Raising a lower bound a few operators at a time: 6 electrons in 5 orbitals of oxamide with its C2–C4 bond stretched to 3.80 Å

Oxamide (C₂H₄N₂O₂, SMILES NC(=O)C(N)=O, with its heavy atoms numbered from the left), with its C2–C4 bond stretched from 1.54 to 3.80 Å. It lies in the xy plane. Bond lengths in Å: N1–C2 1.34; C2–O3, C4–O6 1.21. We keep 6 electrons in 5 delocalized RHF/6-31G* orbitals, named by their main parts, and freeze the other 40. Filled in the mean field: 1 = πz(C2–O3) + pz(N1), 2 = πz(C2–O3) − pz(N1), 3 = σ(C2–C4). Empty: 4 = sp(C2) − p(O3) − sp(C4) − p(O6), 5 = πz*(N1–C2–O3).

Let a_p and b_p remove an up and a down electron from orbital p, and E_pq = a_p†a_q + b_p†b_q. Then H = Σ h_pq E_pq + ½ Σ (pq|rs) (E_pq E_rs − δ_qr E_ps) is defined by these rounded integrals, with h_pq = h_qp and (pq|rs) = (qp|rs) = (rs|pq). Any others are set to zero. That can drop small repulsion integrals, apart from their mean field, which we add to h. With that and the rounding, this H is only a model of the active space. Energies are in millihartree.
h11 = −2227, h22 = −2034, h33 = −1722, h44 = −1574, h55 = −1881, h12 = −35, h15 = 86, h25 = −22, h34 = −340
(11|11) = 456, (11|22) = 426, (11|33) = 253, (11|44) = 276, (11|55) = 459, (22|22) = 469, (22|33) = 220, (22|44) = 244, (22|55) = 401, (33|33) = 404, (33|44) = 359, (33|55) = 312, (44|44) = 359, (44|55) = 316, (55|55) = 535
(12|12) = 172, (13|13) = 7, (14|14) = 7, (15|15) = 101, (24|24) = 4, (25|25) = 82, (34|34) = 154, (35|35) = 24, (45|45) = 18
(11|12) = 55, (11|15) = 12, (11|25) = 33, (11|34) = 98, (22|12) = −25, (22|15) = 56, (22|25) = −19, (22|34) = 75, (33|12) = 3, (33|15) = −56, (44|12) = 29, (44|15) = −27, (44|25) = 18, (55|12) = 36, (55|15) = −59, (55|25) = 21, (55|34) = 138
(12|15) = 27, (12|25) = 111, (12|34) = 4, (13|14) = 5, (13|35) = −12, (13|45) = −10, (14|24) = 2, (14|35) = −9, (14|45) = −5, (15|25) = 20, (15|34) = −36, (35|45) = 20

E₀ is the lowest energy of this finite-basis H for N↑ = 3 up and N↓ = 3 down electrons. Write u_p = a_p†a_p and d_p = b_p†b_p for the occupations. ⟨H⟩ is linear in the moments, the expectation values of normal-ordered products, which make up the reduced density matrices (RDMs). As H is real, we can take the state to be real, so that a product and its adjoint have the same moment. We also average every state over exchanging up and down, so that ⟨d1⟩ = ⟨u1⟩ and so on. Minimizing ⟨H⟩ over all values of the moments that meet a chosen set of necessary conditions is a semidefinite program, and gives a lower bound (the variational 2-RDM method, or bootstrap).

The N-representability conditions that we impose are:
- Sum rules: ⟨(N↑ − 3)X⟩ = ⟨(N↓ − 3)X⟩ = 0, where X is 1, a_p†a_q or b_p†b_q.
- Box bounds: a product of occupations has a moment between 0 and 1, and any other moment is within ±0.5.
- ⟨A†A⟩ ≥ 0 for each single operator A that is a product of one or two creators or annihilators.
- The square O†O has ⟨O†O⟩ ≥ 0 for every real combination O of the operators in a chosen basis, so that their moment matrix ⟨A†B⟩ is positive semidefinite. It has a block for each way of changing N↑ and N↓, up to exchanging them: a†a (with b†b and 1), a†b, aa, ba, a†a†, a†b†, a and a†. Complete blocks give the P (pair), Q (hole pair) and G (particle–hole) conditions.

This H is small enough to diagonalize, so we do that first. To make a trial state, we take the main kets of the exact lowest state, and optimize and round their amplitudes. This trial state, which we don't normalize, gives an upper bound. In its kets, pq creates the singlet pair a_p†b_q† + a_q†b_p†, and pp creates a_p†b_p†.
ψ = 100|11 22 33⟩ − 32|11 22 44⟩ − 8|11 33 55⟩ − 8|22 33 55⟩ + 3|11 44 55⟩ − 3|13 22 45⟩ − 3|15 22 33⟩ + 3|22 44 55⟩ − 2|11 22 55⟩ + 2|12 33 55⟩ + 2|15 22 44⟩ + |11 25 44⟩ − |12 44 55⟩
Its energy is U ≈ −7468.013, and its correlation energy, counted from its first ket, is 69. The orbitals hold 1.98, 1.99, 1.81, 0.19 and 0.03 electrons. By the gap we mean U minus the lower bound, and by a gain or loss a rise or fall of the lower bound. We also solve with complete blocks beforehand, and use that bound and E₀ to judge our progress and decide when to stop.

We start with these operators in the basis:
Complete blocks: a†a, a†b, ba
The bound is then −7482.74.

At each step we look for single operators or small groups that would rule out the current minimizer, and shortlist them, mainly by cheap estimates that use ψ. We try each candidate by solving again, and keep the one that raises the bound most per operator. Those that we show or work through are picked afterwards: the winner, and a sample that favours large gains and violations. Choices are made before rounding, and ties or very near ties are broken arbitrarily. Gains, losses and computed bounds follow from the rounded gaps, so a very small gain or loss shows as zero. Moments, matrix entries, weights and other diagnostics are each rounded from unrounded values, so they can disagree in the last digits, or show as zero when small. Numbers are computed in floating point unless they are called proved. Proved bounds are rounded outwards, and the windows between them come from the printed numbers, as do percentages. By the minimizer we mean the optimal moments, taken near their analytic centre if they aren't unique.

The dual solution is a certificate: it writes ⟨H⟩ as the bound plus nonnegative terms, such as weighted squares. A term's slack is its value in ψ, so the slacks add up to the gap and show where the bound, or ψ, falls short. In a tight certificate, an operator's square can therefore have a large weight only if the operator nearly annihilates ψ. A certificate's split into squares isn't unique, so squares that we quote in different places can come from different splits. If a square averages to −v at the minimizer, forcing it up to zero should raise the bound by about kv²/2, where k is its stiffness. A new operator often gains more than that, since it allows other squares too. One extra solve gives the stiffness of every square: 1/k = gᵀ(∇²Φ)⁻¹g, where g is the gradient of that average with respect to the independent moments, and Φ = −μ Σ log det is the interior-point solver's barrier, summed over the blocks and scalar inequalities, at the central path's point with μ = gap/200.

Step 1. The gap is 14.73. We try 13 candidates, and show 7.
Terms with most slack, taking at most one from each block: the square of a2†a5 + b2†b5 + 0.93 a1†a2 + 0.93 b1†b2 + … with weight 111 has 5.6; the square of b5a5 + 0.19 b4a4 + 0.13 b2a2 + 0.13 b1a1 + … with weight 167 has 1.6.
The off-diagonal moments that lower the minimizer's energy most, relative to ψ, are ⟨a1†b1†b5a5⟩ = −0.13 (−0.08 in ψ; coefficient 202 in ⟨H⟩, counting every term with this moment), ⟨a2†b2†b5a5⟩ = −0.13 (−0.08 in ψ; coefficient 164 in ⟨H⟩) and ⟨a1†b1†b2a2⟩ = −0.009 (0.006 in ψ; coefficient 344 in ⟨H⟩).
add | lowest eigenvector of the enlarged matrix | eigenvalue −v | eigenvector's square in ψ | k | kv²/2 | gain
a1†a2†, a1†a5†, a3†a4† | 0.7 a3†a4† − 0.6 a1†a5† − 0.3 a1†a2† | −0.0076 | 0.00044 | 4300 | 0.12 | 0.25
a1†a5†, a3†a4† | 0.7 a1†a5† − 0.7 a3†a4† | −0.0069 | 0.00044 | 7100 | 0.17 | 0.25
a1†b5†, a3†b4† | 0.7 a3†b4† − 0.7 a1†b5† | −0.0082 | 0.0010 | 5800 | 0.19 | 0.20
a2†b2†, a3†b4† | 0.7 a2†b2† − 0.7 a3†b4† | −0.035 | 0.0039 | 550 | 0.34 | 0.16
a2†b2†, a4†b3† | 0.7 a2†b2† − 0.7 a4†b3† | −0.035 | 0.0039 | 550 | 0.34 | 0.16
a2†b2†, a5†b5† | a2†b2† + 0.1 a5†b5† | −0.017 | 0.0024 | 21000 | 3.0 | 1.32
a4†b3†, a5†b1† | 0.7 a4†b3† − 0.7 a5†b1† | −0.0082 | 0.0010 | 5800 | 0.19 | 0.20
We keep a2†b2† and a5†b5†. To see why a2†b2† and a5†b5† go together, note that a2†b2†|11 33 55⟩ = a5†b5†|11 22 33⟩. These kets have amplitudes −8 and 100 in ψ, so they cancel in a2†b2† + 0.08 a5†b5†. Its square averages to 0.000017 in ψ, against 0.0065 for a2†b2† alone. The new certificate has a5†b5† in the square of a2†b2† + 0.13 a5†b5†, with weight 154, and its cross terms with a5†b5† supply 40 of the coefficient 164 of ⟨a2†b2†b5a5⟩ in ⟨H⟩.

Step 2. The gap is 13.41. We try 16 candidates, and show 8.
The minimizer has ⟨u1u2⟩ = 0.951 (0.983 in ψ) and ⟨u4⟩ = 0.110 (0.095 in ψ). For A = a3†a4† and B = a1†a2†,
⟨A†A⟩ = 1 − ⟨u3⟩ − ⟨u4⟩ + ⟨u3u4⟩ = 0
⟨A†B⟩ = ⟨a1†a2†a4a3⟩ = 0.0045, ⟨B†B⟩ = 1 − ⟨u1⟩ − ⟨u2⟩ + ⟨u1u2⟩ = 0.003
So O = A − 0.8B has ⟨O†O⟩ = −0.0053, against 0.0012 in ψ.
Adding a1†a2† and a3†a4† would give the enlarged matrix the lowest eigenvalue −0.0034, whose eigenvector's square has stiffness 1200, which suggests a gain of 0.01. They gain 0.02.
Other candidates:
add | eigenvector | −v | in ψ | k | kv²/2 | gain
a1†a2†, a1†a5†, a3†a4† | 0.7 a3†a4† − 0.6 a1†a5† − 0.3 a1†a2† | −0.0069 | 0.00043 | 3600 | 0.09 | 0.18
a1†a5†, a3†a4† | 0.7 a1†a5† − 0.7 a3†a4† | −0.0057 | 0.00044 | 7200 | 0.12 | 0.14
a1†b1† | 0.7 a1†b1† + 0.7 a2†b2† + 0.2 a5†b5† | −0.028 | 0.0039 | 3500 | 1.4 | 2.67
a1†b2† | 0.7 a1†b2† − 0.7 a2†b2† − 0.07 a5†b5† | −0.0047 | 0.0010 | 12000 | 0.13 | 0.21
a2†b1† | 0.7 a2†b1† − 0.7 a2†b2† − 0.07 a5†b5† | −0.0047 | 0.0010 | 12000 | 0.13 | 0.21
a3†b4† | 0.7 a2†b2† − 0.7 a3†b4† + 0.09 a5†b5† | −0.036 | 0.0013 | 540 | 0.35 | 0.22
a4†b3† | 0.7 a2†b2† − 0.7 a4†b3† + 0.09 a5†b5† | −0.036 | 0.0013 | 540 | 0.35 | 0.22
We keep a1†b1†, which puts a pair into πz(C2–O3) + pz(N1). Since a1†b1† puts an electron into the nearly full πz(C2–O3) + pz(N1), it nearly annihilates ψ, and its square averages to only 0.0065 there. The new certificate has a1†b1† in the square of a2†b2† + 0.44 a1†b1† + 0.15 a5†b5†, with weight 252, and its cross terms with a1†b1† supply 223 of the coefficient 344 of ⟨a1†b1†b2a2⟩ in ⟨H⟩.

Step 3. The gap is 10.74. We try 15 candidates, and show 7.
Off the diagonal, the energy is lowered most by ⟨a1†b1†b5a5⟩ = −0.111 (−0.080 in ψ; coefficient 202 in ⟨H⟩), ⟨a1†b2†b5a2⟩ = −0.008 (0.000 in ψ; coefficient 444 in ⟨H⟩) and ⟨a1†b5†b2a2⟩ = −0.010 (−0.003 in ψ; coefficient 444 in ⟨H⟩).
The minimizer has ⟨u1d2⟩ = 0.953 (0.984 in ψ). For A = a1†b2† and B = a2†b2†,
⟨A†A⟩ = 1 − ⟨u1⟩ − ⟨u2⟩ + ⟨u1d2⟩ = 0
⟨A†B⟩ = −⟨a1†a2⟩ + ⟨d2a1†a2⟩ = 0.0065, ⟨B†B⟩ = 1 − 2⟨u2⟩ + ⟨u2d2⟩ = 0.011
So O = A − 0.5B has ⟨O†O⟩ = −0.0038, against 0.00038 in ψ.
Adding a1†b2† would give eigenvalue −0.0036 and stiffness 33000, so we expect 0.21. It gains 0.30.
Other candidates:
add | eigenvector | −v | in ψ | k | kv²/2 | gain
a1†a3†, a2†a3† | 0.8 a1†a3† − 0.6 a2†a3† | −0.0025 | 0.00044 | 6100 | 0.02 | 0.04
a1†a5†, a3†a4† | 0.7 a1†a5† − 0.7 a3†a4† | −0.0060 | 0.00044 | 8800 | 0.16 | 0.23
a1†b5† | 0.7 a2†b2† + 0.7 a1†b5† + 0.2 a1†b1† + 0.07 a5†b5† | −0.0056 | 0.00062 | 49000 | 0.77 | 1.30
a3†b4† | 0.7 a3†b4† − 0.7 a2†b2† + 0.1 a1†b1† − 0.06 a5†b5† | −0.028 | 0.0006 | 510 | 0.20 | 0.13
a4†b3† | 0.7 a4†b3† − 0.7 a2†b2† + 0.1 a1†b1† − 0.06 a5†b5† | −0.028 | 0.0006 | 510 | 0.20 | 0.13
a5†b1† | 0.7 a2†b2† + 0.7 a5†b1† + 0.2 a1†b1† + 0.07 a5†b5† | −0.0056 | 0.00062 | 49000 | 0.77 | 1.30
We keep a1†b5†, which puts a pair into πz(C2–O3) + pz(N1) and πz*(N1–C2–O3). Since a1†b5† puts an electron into the nearly full πz(C2–O3) + pz(N1), it nearly annihilates ψ, and its square averages to only 0.0020 there. The new certificate has a1†b5† in the square of a2†b2† + 0.55 a1†b1† + 0.54 a1†b5† + 0.14 a5†b5†, with weight 318, and its cross terms with a1†b5† supply 345 of the coefficient 444 of ⟨a1†b5†b2a2⟩ in ⟨H⟩.

Step 4. The gap is 9.44. We try 14 candidates, and show 9.
Slack in each block or other part of the certificate, leaving out any that rounds to zero: a†a 7.3, a†b 1.0, ba 0.8, a†b† 0.3.
The minimizer has ⟨u2d2⟩ = 0.95 (0.99 in ψ). For A = a2†b2†, B = a1†b1†, C = a5†b2† and D = a5†b5†,
⟨A†A⟩ = 1 − 2⟨u2⟩ + ⟨u2d2⟩ = 0.0115
⟨A†B⟩ = ⟨a1†b1†b2a2⟩ = 0.0086, ⟨B†B⟩ = 1 − 2⟨u1⟩ + ⟨u1d1⟩ = 0.0129
⟨A†C⟩ = −⟨a2†a5⟩ + ⟨d2a2†a5⟩ = 0.0028, ⟨B†C⟩ = ⟨a1†b1†b5a2⟩ = −0.0016, ⟨C†C⟩ = 1 − ⟨u2⟩ − ⟨u5⟩ + ⟨u2d5⟩ = 0.015
⟨A†D⟩ = ⟨a2†b2†b5a5⟩ = −0.1007, ⟨B†D⟩ = ⟨a1†b1†b5a5⟩ = −0.097, ⟨C†D⟩ = −⟨a2†a5⟩ + ⟨d5a2†a5⟩ = 0.020, ⟨D†D⟩ = 1 − 2⟨u5⟩ + ⟨u5d5⟩ = 0.961
So O = A + 0.4B − 0.3C + 0.15D has ⟨O†O⟩ = −0.0015, against 0.0013 in ψ.
Adding a5†b2† would give eigenvalue −0.0015 and stiffness 90000, so we expect 0.10. It gains 0.32.
Other candidates:
add | eigenvector | −v | in ψ | k | kv²/2 | gain
a1†a3†, a2†a3† | 0.7 a1†a3† − 0.7 a2†a3† | −0.0064 | 0.00042 | 7500 | 0.15 | 0.26
a1†a5†, a3†a4† | 0.7 a1†a5† − 0.7 a3†a4† | −0.0047 | 0.00044 | 9700 | 0.11 | 0.14
a2†b5† | 0.9 a2†b2† + 0.3 a1†b1† − 0.3 a2†b5† − 0.2 a1†b5† + … | −0.0013 | 0.0012 | 63000 | 0.05 | 0.14
a3†b3†, a4†b3†, a4†b4† | 0.7 a3†b3† + 0.5 a2†b2† − 0.4 a4†b3† + 0.3 a4†b4† + … | −0.037 | 0.0030 | 460 | 0.31 | 2.64
a3†b3†, a4†b4† | 0.8 a3†b3† + 0.4 a2†b2† + 0.3 a1†b1† + 0.3 a4†b4† + … | −0.033 | 0.0026 | 670 | 0.36 | 2.50
a3†b4† | 0.7 a3†b4† − 0.7 a2†b2† − 0.1 a1†b5† − 0.06 a5†b5† + … | −0.025 | 0.0006 | 590 | 0.18 | 0.25
a4†b3† | 0.7 a2†b2† − 0.7 a4†b3† + 0.07 a5†b5† + 0.05 a1†b5† + … | −0.024 | 0.0007 | 570 | 0.16 | 0.12
a4†b4† | 0.8 a2†b2† + 0.6 a1†b1† + 0.1 a5†b5† + 0.07 a4†b4† + … | −0.0041 | 0.0051 | 7000 | 0.06 | 0.16
We keep a3†b3† and a4†b4†. Note that a3†b3†|11 22 44⟩ = a4†b4†|11 22 33⟩. These kets have amplitudes −32 and 100 in ψ, so they cancel in a3†b3† + 0.32 a4†b4†. Its square averages to 0.00082 in ψ, against 0.094 for a3†b3† alone. The new certificate has a4†b4† in the square of a3†b3† + 0.33 a4†b4† + 0.07 a1†b1† + 0.06 a5†b5† + …, with weight 193, and its cross terms with a4†b4† supply 129 of the coefficient 308 of ⟨a3†b3†b4a4⟩ in ⟨H⟩.

Step 5. The gap is 6.94. We try 12 candidates, and show 5.
Terms with most slack: the square of a1†a5 + b1†b5 + 0.61 a2†a5 + 0.8 + … with weight 103 has 2.1; the square of a2†b2† + 0.81 a3†b3† + 0.58 a1†b1† + 0.51 a1†b5† + … with weight 162 has 0.45.
(a) The minimizer has ⟨u4⟩ = 0.108 (0.095 in ψ) and ⟨u5⟩ = 0.029 (0.017 in ψ). For A = a1†a5† and B = a3†a4†,
⟨A†A⟩ = 1 − ⟨u1⟩ − ⟨u5⟩ + ⟨u1u5⟩ = 0
⟨A†B⟩ = ⟨a1†a5†a4a3⟩ = 0.0043, ⟨B†B⟩ = 1 − ⟨u3⟩ − ⟨u4⟩ + ⟨u3u4⟩ = 0.000
So O = A − B has ⟨O†O⟩ = −0.0086, against 0.00089 in ψ.
Adding a1†a5† and a3†a4† would give eigenvalue −0.0042 and stiffness 11000, so we expect 0.10. They gain 0.15.
(b) The minimizer has ⟨a2†a5⟩ = −0.017 (−0.002 in ψ; coefficient −88 in ⟨H⟩) and ⟨u2d2⟩ = 0.975 (0.992 in ψ). For A = a2†b2†, B = a5†b2†, C = a1†b1† and D = a5†b5†,
⟨A†A⟩ = 1 − 2⟨u2⟩ + ⟨u2d2⟩ = 0.0103
⟨A†B⟩ = −⟨a2†a5⟩ + ⟨d2a2†a5⟩ = 0.0016, ⟨B†B⟩ = 1 − ⟨u2⟩ − ⟨u5⟩ + ⟨u2d5⟩ = 0.0047
⟨A†C⟩ = ⟨a1†b1†b2a2⟩ = 0.0080, ⟨B†C⟩ = ⟨a1†b1†b5a2⟩ = −0.0002, ⟨C†C⟩ = 1 − 2⟨u1⟩ + ⟨u1d1⟩ = 0.011
⟨A†D⟩ = ⟨a2†b2†b5a5⟩ = −0.0950, ⟨B†D⟩ = −⟨a2†a5⟩ + ⟨d5a2†a5⟩ = 0.020, ⟨C†D⟩ = ⟨a1†b1†b5a5⟩ = −0.090, ⟨D†D⟩ = 1 − 2⟨u5⟩ + ⟨u5d5⟩ = 0.97
So O = A − 0.7B + 0.5C + 0.16D has ⟨O†O⟩ = −0.0032, against 0.0014 in ψ.
Adding a5†b2† would give eigenvalue −0.0027 and stiffness 20000, so we expect 0.07. It gains 0.48.
Gains from other candidates: a1†b2† → 0.13; a3†b4† → 0.30; a4†b3† → 0.14.
We keep a5†b2†, which puts a pair into πz(C2–O3) − pz(N1) and πz*(N1–C2–O3).

Step 6. The gap is 6.46. We try 12 candidates, and show 7.
Slack by part: single operators 0.2, a†a 4.7, a†b 0.5, ba 0.5, a†b† 0.6.
(a) The minimizer has ⟨a1†a2†a4a3⟩ = −0.012 (0.000 in ψ; coefficient 0 in ⟨H⟩), ⟨u4⟩ = 0.108 (0.095 in ψ), ⟨u1u2⟩ = 0.970 (0.983 in ψ), ⟨u1⟩ = 0.984, ⟨u2⟩ = 0.984, ⟨u3⟩ = 0.896 and ⟨u3u4⟩ = 0.005. For O = a3†a4† + 0.9 a1†a2†,
⟨O†O⟩ = [1 − ⟨u3⟩ − ⟨u4⟩ + ⟨u3u4⟩] + 0.81[1 − ⟨u1⟩ − ⟨u2⟩ + ⟨u1u2⟩] + 1.8⟨a1†a2†a4a3⟩ = 0.0010 + 0.0016 − 0.0216 = −0.0190, against 0.0012 in ψ.
Adding a1†a2† and a3†a4† would give eigenvalue −0.011 and stiffness 1100, so we expect 0.07. They gain 0.06.
(b) The minimizer has ⟨u1d2⟩ = 0.968 (0.984 in ψ) and ⟨a1†b2†b4a4⟩ = −0.019 (0.000 in ψ; coefficient 8 in ⟨H⟩). For A = a1†b2†, B = a3†b3† and C = a4†b4†,
⟨A†A⟩ = 1 − ⟨u1⟩ − ⟨u2⟩ + ⟨u1d2⟩ = 0
⟨A†B⟩ = ⟨a1†b2†b3a3⟩ = −0.003, ⟨B†B⟩ = 1 − 2⟨u3⟩ + ⟨u3d3⟩ = 0.099
⟨A†C⟩ = ⟨a1†b2†b4a4⟩ = −0.019, ⟨B†C⟩ = ⟨a3†b3†b4a4⟩ = −0.294, ⟨C†C⟩ = 1 − 2⟨u4⟩ + ⟨u4d4⟩ = 0.89
So O = A + 0.9B + 0.3C has ⟨O†O⟩ = −0.015, against 0.0017 in ψ.
Adding a1†b2† would give eigenvalue −0.012 and stiffness 1100, so we expect 0.08. It gains 0.44.
Gains from other candidates: a1†a3† and a2†a3† → 0.00; a1†a5† and a3†a4† → 0.13; a1†b2† and a2†b1† → 0.82; a3†b4† → 0.28; a4†b3† → 0.15.
We keep a1†b2†, which puts a pair into πz(C2–O3) + pz(N1) and πz(C2–O3) − pz(N1).

Step 7. The gap is 6.02. We try 12 candidates, and show 7.
Off the diagonal, the energy is lowered most by ⟨a1†b3†b4a5⟩ = 0.046 (0.027 in ψ; coefficient −144 in ⟨H⟩), ⟨d5a3†a4⟩ = −0.005 (−0.001 in ψ; coefficient 552 in ⟨H⟩), ⟨a1†b1†b5a5⟩ = −0.091 (−0.080 in ψ; coefficient 202 in ⟨H⟩) and ⟨a2†b2†b5a5⟩ = −0.093 (−0.080 in ψ; coefficient 164 in ⟨H⟩).
The minimizer has ⟨u1d2⟩ = 0.974 (0.984 in ψ). For A = a1†b2†, B = a2†b1† and C = a5†b5†,
⟨A†A⟩ = 1 − ⟨u1⟩ − ⟨u2⟩ + ⟨u1d2⟩ = 0.0015
⟨A†B⟩ = ⟨a1†b2†b1a2⟩ = −0.0013, ⟨B†B⟩ = 1 − ⟨u1⟩ − ⟨u2⟩ + ⟨u1d2⟩ = 0.0015
⟨A†C⟩ = ⟨a1†b2†b5a5⟩ = −0.031, ⟨B†C⟩ = ⟨a1†b2†b5a5⟩ = −0.031, ⟨C†C⟩ = 1 − 2⟨u5⟩ + ⟨u5d5⟩ = 0.97
So O = A + B + 0.06C has ⟨O†O⟩ = −0.0035, against 0.00036 in ψ.
Adding a2†b1† would give eigenvalue −0.0023 and stiffness 40000, so we expect 0.11. It gains 0.38.
Other candidates:
add | eigenvector | −v | in ψ | k | kv²/2 | gain
a1†a2†, a3†a4† | 0.8 a3†a4† + 0.6 a1†a2† | −0.0039 | 0.00069 | 1500 | 0.01 | 0.02
a1†a5†, a2†a5† | 0.8 a1†a5† + 0.6 a2†a5† | −0.0010 | 0.00050 | 27000 | 0.01 | 0.04
a1†a5†, a3†a4† | 0.7 a1†a5† − 0.7 a3†a4† | −0.0031 | 0.00044 | 17000 | 0.08 | 0.13
a2†a5†, a3†a4† | 0.8 a3†a4† − 0.6 a2†a5† | −0.0010 | 0.00073 | 7300 | <0.01 | 0.01
a3†b4† | 0.7 a3†b4† − 0.6 a2†b2† − 0.3 a1†b5† + 0.2 a1†b1† + … | −0.011 | 0.0005 | 850 | 0.05 | 0.28
a4†b3† | 0.7 a4†b3† − 0.6 a2†b2† + 0.2 a1†b1† − 0.2 a1†b5† + … | −0.010 | 0.0006 | 910 | 0.05 | 0.14
We keep a2†b1†, which puts a pair into πz(C2–O3) + pz(N1) and πz(C2–O3) − pz(N1).

With 9 operators added, the bound is −7473.65 and the gap is 5.64. We stop here, because little is left to gain in this way.

To judge what completing one block would gain, we can add up kv²/2 over the negative eigenvectors that it would have at the last minimizer:
block | lowest eigenvalue | Σ kv²/2 | gain
aa | −0.00053 | <0.01 | 0.01
a†a† | −0.0049 | 0.08 | 0.21
a†b† | −0.014 | 0.14 | 0.45
Completing every block, which gives all of P, Q and G, would leave a gap of 4.92. Adding the T1 and T2 conditions as well, ⟨O†O + OO†⟩ ≥ 0 for every cubic O, would leave 0.664.

Call an orbital full if it holds over 1.5 electrons in ψ, empty if under 0.5, and otherwise half-full. This is what the bound loses when a whole class of operators is taken out of the basis, leaving aside the constant and any linear operators:
takes electrons from | puts them into | operators | loss
full | full | 27 | 174.0
empty | full | 18 | 184.6
full | empty | 18 | 95.2
empty | empty | 12 | 25.3
full, full | – | 9 | 1.41
empty, full | – | 12 | 0.94
empty, empty | – | 4 | 1.88
– | full, full | 5 | 9.07
– | empty, full | 2 | 2.14
– | empty, empty | 2 | 7.44

The sum-of-squares certificate for the conditions that we chose, rounded to rational numbers and verified in exact arithmetic, proves E₀ ≥ −7473.65. These are some of its main squares:
weight | operator | slack
231 | b5a5 + 0.1 b4a4 + 0.09 b1a1 + 0.09 b2a2 + … | 0.3
170 | a1†a5 + 0.73 b1†b5 − 0.37 d3 + 0.58 + … | 1.1
153 | a3†b3† + 0.33 a4†b4† − 0.08 a1†b5† + 0.07 a1†b1† + … | 0.2
118 | b3†b4 + 0.78 a3†a4 − 0.61 d4 + 0.73 + … | 0.7
71 | b1†b5 + 0.79 d1 − 0.75 u3 − 0.65 u1 + … | 0.1
31 | a3†a4 − 0.94 d3 + 0.74 d5 + 0.64 u1 + … | 0.1
Note that b5a5|22 33 55⟩ = b1a1|11 22 33⟩. These kets have amplitudes −8 and 100 in ψ, so they cancel in b5a5 + 0.08 b1a1. Its square averages to 0.0078 in ψ, against 0.014 for b5a5 alone.

With the trial state, we have proved −7473.65 ≤ E₀ ≤ −7468.01, a window of 5.64, or 8.2% of ψ's correlation energy. Our earlier diagonalization gave E₀ ≈ −7468.62, so the lower bound is off by 5.03 and the upper by 0.61.